The order of the levels of a Song–Lin-type potential for bottom–charm mesons

In the continuum in three dimensions, H = −0.4∇² + V(r), in GeV and GeV⁻¹, for a reduced mass of 1.25, with V(r) = −0.9/√r + 0.5√r. A level's label starts with its number of radial nodes plus one. In what order do the lowest levels come, and how short a proof does each step have?

Bounds are rounded outwards (lower ones down, upper ones up), and each staircase's heights away from the curve that it bounds, sometimes with an extra margin. Gaps between levels come from the printed numbers.

At a fixed energy ε, w = √r times the radial function obeys w″ = Qw in the variable ln r, with Q = (ℓ + ½)² + 2.5r²(V − ε). By Sturm's theorem its zeros count the sector's levels below ε, and raising Q can only remove zeros. So a staircase above Q can prove that one level is below ε, and a staircase below Q that the next is above. The table lists consecutive levels from a validated integration, with the running number of states, not counting spin. It then gives the uncertified kinetic energy, the gap to the next level, between the middles of their intervals and relative to the lower one's kinetic energy, a separating ε, and the fewest steps found for the two staircases, with at most 60 each and round radii.

level | E between | states | ⟨T⟩ | gap | ε | steps
1s | 0.1202 and 0.1203 | 1 | 0.353 | 118% | 0.41 | 5 + 3
1p | 0.5367 and 0.5368 | 4 | 0.346 | 41% | 0.61 | 10 + 15
2s | 0.6781 and 0.6782 | 5 | 0.363 | 33% | 0.74 | 20 + 5
1d | 0.7962 and 0.7963 | 10 | 0.357 | 30% | 0.85 | 10 + 14
2p | 0.9024 and 0.9025 | 13 | 0.373 | 24% | 0.95 | 20 + 6
1f | 0.9921 and 0.9922 | 20 | 0.373 | 3.9% | – | none found
3s | 1.0067 and 1.0068 | 21 | 0.388 | 19% | 1.04 | 46 + 16
2d | 1.0794 and 1.0795 | 26 | 0.386 | 19% | 1.12 | 19 + 6
1g | 1.1527 and 1.1528 | 35 | 0.388 | – | – | –

Two of these pairs of staircases are written out below. On a step of height ±k², let a be k times its length in ln r. Then y = w′/w becomes k(y + k tanh a)/(k + y tanh a) for +k², and k(y − k tan a)/(k + y tan a) for −k². A finite first step starts w at y = k, and the last step adds a zero if it's entered with y < −k. A wall is an infinitely high step, which starts w at zero or ends the count. Each row gives the radius where a step ends, its height (proved in interval arithmetic), a, the new y and the zeros so far. The proof itself uses unrounded a and y.

For 1p < 0.61, Q = 0.025(90 − 90r^(3/2) − 61r² + 50r^(5/2)), and a staircase above Q must give at least one zero:
r | height | a | y | zeros
0.75 | 2.26 | – | 1.503 | 0
1.1 | 0.54 | 0.2814 | 1.092 | 0
1.4 | −0.6 | 0.1868 | 0.7467 | 0
1.7 | −1.56 | 0.2425 | 0.3814 | 0
2.1 | −2.43 | 0.3294 | −0.1398 | 0
3.2 | −3.33 | 0.7686 | −2.057 | 0
3.8 | −1.25 | 0.1921 | −3.542 | 0
4.7 | 5.5 | 0.4985 | −8.101 | 0
6.8 | 42.57 | 2.410 | 7.580 | 1
∞ | wall | – | – | 1

For 2s > 0.61, Q = 0.025(10 − 90r^(3/2) − 61r² + 50r^(5/2)), and a staircase below Q must give at most one zero:
r | height | a | y | zeros
0.105 | 0.16 | – | 0.4000 | 0
0.21 | −0.01 | 0.06931 | 0.3076 | 0
0.31 | −0.22 | 0.1827 | 0.1971 | 0
0.42 | −0.49 | 0.2126 | 0.04338 | 0
0.54 | −0.82 | 0.2276 | −0.1645 | 0
0.67 | −1.21 | 0.2373 | −0.4467 | 0
0.83 | −1.72 | 0.2809 | −0.9149 | 0
1 | −2.28 | 0.2814 | −1.638 | 0
1.3 | −3.26 | 0.4737 | −4.793 | 0
3.5 | −5.88 | 2.402 | −0.9195 | 1
3.9 | −4.52 | 0.2301 | −1.577 | 1
4.3 | −2.73 | 0.1613 | −2.186 | 1
4.9 | −0.09 | 0.03919 | −3.076 | 1
5.7 | 5.66 | 0.3598 | −4.072 | 1
∞ | 17.04 | – | k ≈ 4.128 | 1

For 1d < 0.85, Q = 0.125(50 − 18r^(3/2) − 17r² + 10r^(5/2)), and a staircase above Q must give at least one zero:
r | height | a | y | zeros
1.25 | 6.26 | – | 2.502 | 0
1.75 | 1.97 | 0.4723 | 1.748 | 0
2.15 | −0.4 | 0.1302 | 1.223 | 0
2.5 | −2.19 | 0.2232 | 0.7469 | 0
2.9 | −3.57 | 0.2804 | 0.1820 | 0
4.4 | −4.83 | 0.9162 | −2.421 | 0
5.1 | −1.51 | 0.1814 | −4.143 | 0
6.1 | 8.16 | 0.5115 | −8.830 | 0
8.5 | 60.27 | 2.576 | 9.300 | 1
∞ | wall | – | – | 1

For 2p > 0.85, Q = 0.125(18 − 18r^(3/2) − 17r² + 10r^(5/2)), and a staircase below Q must give at most one zero:
r | height | a | y | zeros
0.53 | 1.04 | – | 1.020 | 0
0.76 | 0.16 | 0.1442 | 0.7890 | 0
0.95 | −0.66 | 0.1813 | 0.5434 | 0
1.15 | −1.57 | 0.2394 | 0.2148 | 0
1.35 | −2.51 | 0.2540 | −0.1898 | 0
1.55 | −3.46 | 0.2570 | −0.6973 | 0
1.8 | −4.64 | 0.3221 | −1.588 | 0
2.2 | −6.41 | 0.5081 | −4.606 | 0
4.7 | −9.94 | 2.393 | −0.7124 | 1
5.2 | −7.76 | 0.2816 | −1.640 | 1
5.7 | −4.82 | 0.2016 | −2.464 | 1
6.4 | −0.45 | 0.07770 | −3.525 | 1
7.4 | 8.3 | 0.4183 | −4.621 | 1
∞ | 26.79 | – | k ≈ 5.176 | 1